The lowest band of a two-dimensional electron in a reversing magnetic field

H = −∂²/∂x² + (−i∂/∂y − A(x))² + V(x) acts in the continuum plane. The field B = A′ is 2 for x < 0, −0.5 for 0 < x < 1 and 1 for x > 1, and A(0) = 0. V is 0.5 for 0 < x < 1, and otherwise 0. Enclose E, the bottom of the spectrum.

Bounds are rounded outwards (lower ones down, upper ones up), and the least values of G and the parabolas' minima are rounded down. Gaps come from the printed numbers.

Here A = 2x, −½x and x − 1.5 in turn. For ψ = e^(iky)f(x), the potential for f is (A − k)² + V, with lowest level E(k). The commutator of the two velocities gives H ≥ B + V ≥ 0. Keeping some kinetic energy, H ≥ −0.4375∂²/∂x² + 0.75B + V, a potential with steps 1.5, 0.125 and 0.75 whose spectrum starts above 0.701.

From above, take f = 21 + 8x − 4x² on −1.5 < x < 3.5, and 0 elsewhere.
x | ∫f² | ∫f′² | ∫Af² | ∫A²f²
−1.5 to 0 | 1359/5 | 312 | −4563/20 | 10287/35
0 to 1 | 8423/15 | 64/3 | −8891/60 | 21191/420
1 to 3.5 | 2500/3 | 1000/3 | 1875/8 | 16875/56
The best k is ⟨A⟩ ≈ −0.0852, with energy 0.4000 + 0.3874 − 0.0073 + 0.1685 (the last from V), so E ≤ 0.949.

At k = 0, for any continuous F, expanding ∫(f′ + Ff)² ≥ 0 bounds E(k) by the least of G = F′ − F² + A² + V.
x | F | G | least
below −0.5 | −0.54 + 1.6x | 1.3084 + 1.728x + 1.44x² | 0.790
−0.5 to −0.25 | −0.56 + 1.56x | 1.2464 + 1.7472x + 1.5664x² | 0.764
−0.25 to 0 | −0.6 + 1.4x | 1.04 + 1.68x + 2.04x² | 0.747
0 to 0.25 | −0.6 + 0.6x | 0.74 + 0.72x − 0.11x² | 0.740
0.25 to 0.5 | −0.56 + 0.44x | 0.6264 + 0.4928x + 0.0564x² | 0.753
0.5 to 0.75 | −0.5 + 0.32x | 0.57 + 0.32x + 0.1476x² | 0.766
0.75 to 1 | −0.41 + 0.2x | 0.5319 + 0.164x + 0.21x² | 0.773
1 to 1.25 | −0.89 + 0.68x | 2.1379 − 1.7896x + 0.5376x² | 0.740
1.25 to 1.5 | −1.04 + 0.8x | 1.9684 − 1.336x + 0.36x² | 0.774
1.5 to 1.75 | −1.1 + 0.84x | 1.88 − 1.152x + 0.2944x² | 0.765
1.75 to 2 | −1.1 + 0.84x | 1.88 − 1.152x + 0.2944x² | 0.753
2 to 2.25 | −1.1 + 0.84x | 1.88 − 1.152x + 0.2944x² | 0.753
2.25 to 2.5 | −1.1 + 0.84x | 1.88 − 1.152x + 0.2944x² | 0.778
above 2.5 | −1.5 + x | 1 | 1.000
So E(0) ≥ 0.740, against an uncertified estimate of 0.821.

Outside −4.5 ≤ k ≤ 4, |A − k| ≥ 4 for 0 ≤ x ≤ 1. Any zero of A − k then has 2.5 magnetic lengths of uniform field on each side. Cut out with Neumann ends, that oscillator starts above 0.98|B|, and the potential is higher everywhere else, so E(k) ≥ 0.98. In between, E(k) − k² is a minimum of functions linear in k, so it's concave and lies above its chords. Fine step potentials bound E(k) at each node:
k | E(k) ≥ | parabola below E back to the last node (rounded) | its minimum
−4.5 | 1.999 | – | –
−3.2 | 1.998 | k² + 7.699231k + 16.395538 | 1.575 at −3.85
−2 | 1.921 | k² + 5.1358k + 8.1927 | 1.598 at −2.57
−0.7 | 1.046 | k² + 2.0269k + 1.9748 | 0.947 at −1.01
−0.2 | 0.832 | k² + 0.4720k + 0.8864 | 0.830 at −0.24
0 | 0.821 | k² + 0.1450k + 0.8210 | 0.815 at −0.07
0.1 | 0.828 | k² − 0.0300k + 0.8210 | 0.820 at 0.02
0.4 | 0.880 | k² − 0.32667k + 0.85067 | 0.823 at 0.16
1 | 0.977 | k² − 1.2383k + 1.2153 | 0.831 at 0.62
1.5 | 0.996 | k² − 2.4620k + 2.4390 | 0.923 at 1.23
2 | 0.999 | k² − 3.4940k + 3.9870 | 0.934 at 1.75
2.5 | 0.999 | k² − 4.5000k + 5.9990 | 0.936 at 2.25
3 | 0.999 | k² − 5.5000k + 8.4990 | 0.936 at 2.75
3.5 | 0.999 | k² − 6.5000k + 11.4990 | 0.936 at 3.25
4 | 0.999 | k² − 7.5000k + 14.9990 | 0.936 at 3.75
The weakest stretch, −0.2 to 0, gives E ≥ 0.815.

Finite elements at k = −0.041 give E ≤ 0.820706. Adding nodes where the bound is weakest, with each E(k) bounded to five places:
nodes | weakest k | lower | gap/max abs(B) | seconds
2 | −0.19 | −17 | 8.9 | 1
4 | 1.98 | −3.1 | 2.0 | 2
7 | −0.73 | 0.29 | 0.27 | 3
11 | 2.50 | 0.749 | 0.036 | 4
16 | −0.04 | 0.81995 | 3.8e-4 | 6
20 | −0.04 | 0.820641 | 3.3e-5 | 7
With 20 nodes, the parabolas stay above the unrounded upper bound outside [−0.07, 0], so any minimizing k lies there.

At k = −0.041, ⟨x⟩ ≈ 1.12, ⟨(A − k)²⟩ ≈ 0.274 and E″ ≈ 0.87, and the regions hold 0.0982, 0.3350 and 0.5668 of the state (uncertified). The band dips at least 0.179 below the bulk Landau level 1.